Gap between bands 1 and 2 in the continuum model of graphene twisted by 2°, with a sublattice mass

Write wave vectors in the basis of two unit moiré reciprocal vectors, the second 60° anticlockwise of the first, so that G has integer entries and K = (1/3, 1/3). In one valley and in meV, layer 1 has 600 σ·p + 30 σz with p = k + G + K, and layer 2 has 600 σ·p − 30 σz with p = k + G − K. Tunnelling from 2 to 1 is T = Σ (60 + 120 σ·n) exp(iq·r), over q = (−1/3, −1/3), (2/3, −1/3), (−1/3, 2/3), where n is q's direction turned anticlockwise by 90°. Number the bands in order as …, −1, 1, …, continuing from the bare cones. Bound Δ = min E₂(k) − max E₁(k).

Bounds, including those on ‖W‖ and |k| below, are rounded outwards (lower ones down, upper ones up). Percentages and bounds on Δ come from the printed numbers.

T is 60 times one sum of three phases on its diagonal, and 120 times two others off it, and the three sums' squared sizes add up to 9. So W, which is all of H but the kinetic term, has ‖W‖ ≤ 3√(60² + 120²) + 30 ≤ 433.

H has no lowest level, so a truncated matrix A gives no bound by itself. In the window |E| < 340, and for |k| ≤ 0.578, an omitted wave keeps a margin d = 600(|G ± K| − 0.578) − 433 − 340. If every d is positive, the omitted block of H − E has an inverse between ±1/d, even while W is being switched on. So by the Schur complement, with N states kept, bands 1 and 2 lie between levels N/2 + 1 and N/2 + 2 of A − R and the same levels of A + R, where R = Σ W|p⟩⟨p|W/d over the omitted states. A bound counts only if it falls inside the window. Where a coarse search puts the edges:

states | least d | E₁ at Γ, in A | certified | E₂ at (0, 1/6), in A | certified
24 | 600(√(7/3) − 0.578) − 773 ≈ −203 | 123.21 | no bound | 192.51 | no bound
48 | 600(√(13/3) − 0.578) − 773 ≈ 129 | 122.88 | [122.2, 123.4] | 192.03 | [191.3, 192.6]
108 | 600(√(25/3) − 0.578) − 773 ≈ 612 | 122.883 | [122.883, 122.884] | 192.024 | [192.023, 192.024]

In A, E₁ is too high with 24 states, and E₂ is too high with 24 or 48 states. Threefold rotations leave 1/3 of the zone, a polygon with corners Γ = (0, 0), M′ = (1/2, −1/2), M = (0, 1/2), K′ = (2/3, −1/3) and K = (1/3, 1/3).

k | bare cones | E₁ | E₂
Γ | 346, 346 | [122.8, 122.9] | [206.8, 206.9]
M′ | 173, 173 | [53.9, 54.0] | [244.8, 244.9]
K | 0, 346 | [14.1, 14.3] | [292.9, 293.0]
K′ | 0, 346 | [14.1, 14.3] | [292.9, 293.0]

A is affine in k. On a triangle, the top Ritz value of A + R in the centre's states up to band 1 is convex, and so greatest at a corner. Six triangles give E₁ ≤ 162.0:

corners | top Ritz value there
Γ, M, (1/6, 1/6) | 157.8, 81.3, 79.1
Γ, (1/3, −1/6), K | 162.0, 93.5, 75.0
Γ, M′, (1/3, −1/6) | 157.8, 81.3, 79.1
(1/6, 1/6), M, K | 79.7, 78.2, 25.0
(1/3, −1/6), M′, K′ | 79.7, 78.2, 25.0
(1/3, −1/6), K′, K | 79.1, 54.4, 102.9

For E₂, add to A − R a large multiple of the projector on the centre's states up to band 1. By its rank, the least eigenvalue is still at most the level that bounds E₂. That is concave, and so least at a corner. Six triangles give E₂ ≥ 153.6:

corners | least eigenvalue there
Γ, M, (1/6, 1/6) | 158.7, 192.2, 214.4
Γ, (1/3, −1/6), K | 153.6, 206.8, 231.5
Γ, M′, (1/3, −1/6) | 158.7, 192.2, 214.4
(1/6, 1/6), M, K | 208.4, 216.3, 285.7
(1/3, −1/6), M′, K′ | 208.4, 216.3, 285.7
(1/3, −1/6), K′, K | 216.3, 254.5, 204.9

Conversely, E₁ ≥ 122.883 at Γ and E₂ ≤ 191.983 at (0, 11/64), found by the bisection below, so Δ ≤ 69.100. The slack is the distance to that, as a share of its size. Now bisect the worst cell repeatedly, each half keeping its parent's bound if that is better.

triangles | max E₁ ≤ | min E₂ ≥ | Δ ≥ | slack | time
6 + 6 | 162.0 | 153.6 | −8.4 | 112% | 0.2 s
24 + 24 | 124.8 | 187.8 | 63.0 | 8.8% | 0.8 s
100 + 100 | 122.884 | 191.898 | 69.014 | 0.12% | 3.4 s

So 69.014 ≤ Δ ≤ 69.100 meV. Discarding the cells whose bounds rule them out puts the maximum within 0.00057 of Γ and the minimum within 0.11 of (0, 11/64), up to symmetry, so the gap is indirect.